Weighted Anderson clusters for the spin-(½, 5/2) Heisenberg chain

Each cell n ∈ ℤ has spins aₙ and bₙ of lengths ½ and 5/2 (ħ = 1), and

H = Σₙ [aₙ·bₙ + bₙ·aₙ₊₁].

Bound the ground-state energy per cell, e, by sharing each coupling among its copies in a finite cluster, equally and then optimally.

Gaps and percentage ranges come from the printed, rounded bounds, and the ranges are rounded outwards (lower ends down, upper ends up).

If the translates of K add up to H, then e is at least K's lowest level. All bounds are verified and rounded outwards. On the consecutive sites a₁, b₁, a₂, b₂ (written a₁…b₂), equal shares give

K = (1/2) (a₁·b₁ + a₂·b₂) + b₁·a₂.

For total spin 4, with a₁ + b₁ and a₁ + b₁ + a₂ of lengths (2, 3/2), (2, 5/2), (3, 5/2) or (3, 7/2), the matrix is [[−3, √2/2, 0, 0], [√2/2, 5/12, √35/12, 0], [0, √35/12, −95/84, √110/14], [0, 0, √110/14, 12/7]]. The lowest sectors of K begin at −2.190 for total spin 1 (4 multiplets), −2.475 for 2 (4), −2.801 for 3 (4) and −3.146 for 4 (4). The lowest is a root of 8λ⁴ + 16λ³ − 48λ² − 46λ + 45. So e ≥ −3.146.

The lowest multiplet has ⟨a₁·b₁⟩ = −1.74 and ⟨a₂·b₂⟩ = −1.27. To first order, moving part of a positive coupling to a copy with a higher mean raises the level. Optimizing and rounding gives

K = a₂·b₂ + b₁·a₂.

For total spin 5, with a₁ + b₁ and a₁ + b₁ + a₂ of lengths (2, 5/2), (3, 5/2) or (3, 7/2), the matrix is [[29/12, √35/12, 0], [√35/12, −215/84, 3√10/7], [0, 3√10/7, 23/14]]. The lowest sectors of K begin at −2 for total spin 2, −2.5 for 3, −3 for 4 and −3 for 5. So e ≥ −3. These shares leave a₁ out altogether.

Matrix-product states of bond dimension χ give e ≤ −2.9776 (χ = 2) and −2.9787 (χ = 4 to 48). For 7 of the 12 clusters tried, picked by their results, the table has the lower bound with equal shares, that level's total spin, and the bound with optimized shares. A gap is the distance to −2.9787 as a fraction of |e| ≈ 2.9787.

cluster | spins | states | equal shares | total spin | gap | optimized | gap | time
b₁a₂b₂ | 3 | 72 | −3 | 9/2 | 0.72% | −3 | 0.72% | 0.01 s
a₁…b₂ | 4 | 144 | −3.146 | 4 | 5.6% | −3 | 0.72% | 0.02 s
b₁…b₃ | 5 | 864 | −2.990 | 13/2 | 0.38% | −2.990 | 0.38% | 0.02 s
a₁…b₃ | 6 | 1728 | −3.079 | 6 | 3.4% | −2.989 | 0.35% | 0.06 s
a₁…a₄ | 7 | 3456 | −3.136 | 11/2 | 5.3% | −2.9887 | 0.34% | 0.08 s
b₁…b₄ | 7 | 10368 | −2.9860 | 17/2 | 0.25% | −2.9841 | 0.18% | 0.2 s
a₁…b₄ | 8 | 20736 | −3.050 | 8 | 2.4% | −2.9839 | 0.17% | 2 s

So −2.9839 ≤ e ≤ −2.9787. The lower bound comes from the row a₁…b₄, by a separate certificate that is not printed. The cluster a₁…a₄, which cuts b₀·a₁ on the left and a₄·b₄ on the right, leaves an optimized gap of 0.0100, which is 1.9 times the 0.0054 of b₁…b₄, which cuts a₁·b₁ on the left and b₄·a₅ on the right. On a₁…a₄ optimizing gains 0.1473. With the rest kept equal, reweighting aₙ·bₙ alone recovers 40% of the unrounded gain; bₙ·aₙ₊₁ alone, 40% (separate gains need not add up).

On a₁…b₄, the rounded shares below, listed from left to right, prove e ≥ −2.9842. This cluster's −2.9839 in the table above uses the shares before rounding. At the optimum, some state of the lowest level gives all copies of a term one mean. The means are uncertified.

term | copies' means at equal shares | new shares | common mean at the optimum | trial state
aₙ·bₙ | −1.74, −1.38, −1.40, −1.43 | 0, 0.23, 0.59, 0.18 | −1.491 | −1.489
bₙ·aₙ₊₁ | −1.56, −1.56, −1.56 | 0.2, 0.6, 0.2 | −1.493 | −1.489

The classical energy is −2.5, so fluctuations deepen it by 19.1 to 19.4%. Linear spin-wave theory gives −2.9749, above [−2.9839, −2.9787].

With coupling J on bₙ·aₙ₊₁, the cluster a₁…b₂ has these rounded best shares. The upper bounds use χ ≤ 16.

J | equal-share bound | shares of aₙ·bₙ | e ≥ | e ≤
0.25 | −2.012 | 0.1, 0.9 | −1.9892 | −1.9844
0.5 | −2.357 | 0, 1 | −2.296 | −2.280
1.5 | −3.982 | 0, 1 | −3.778 | −3.751
2 | −4.835 | 0, 1 | −4.591 | −4.560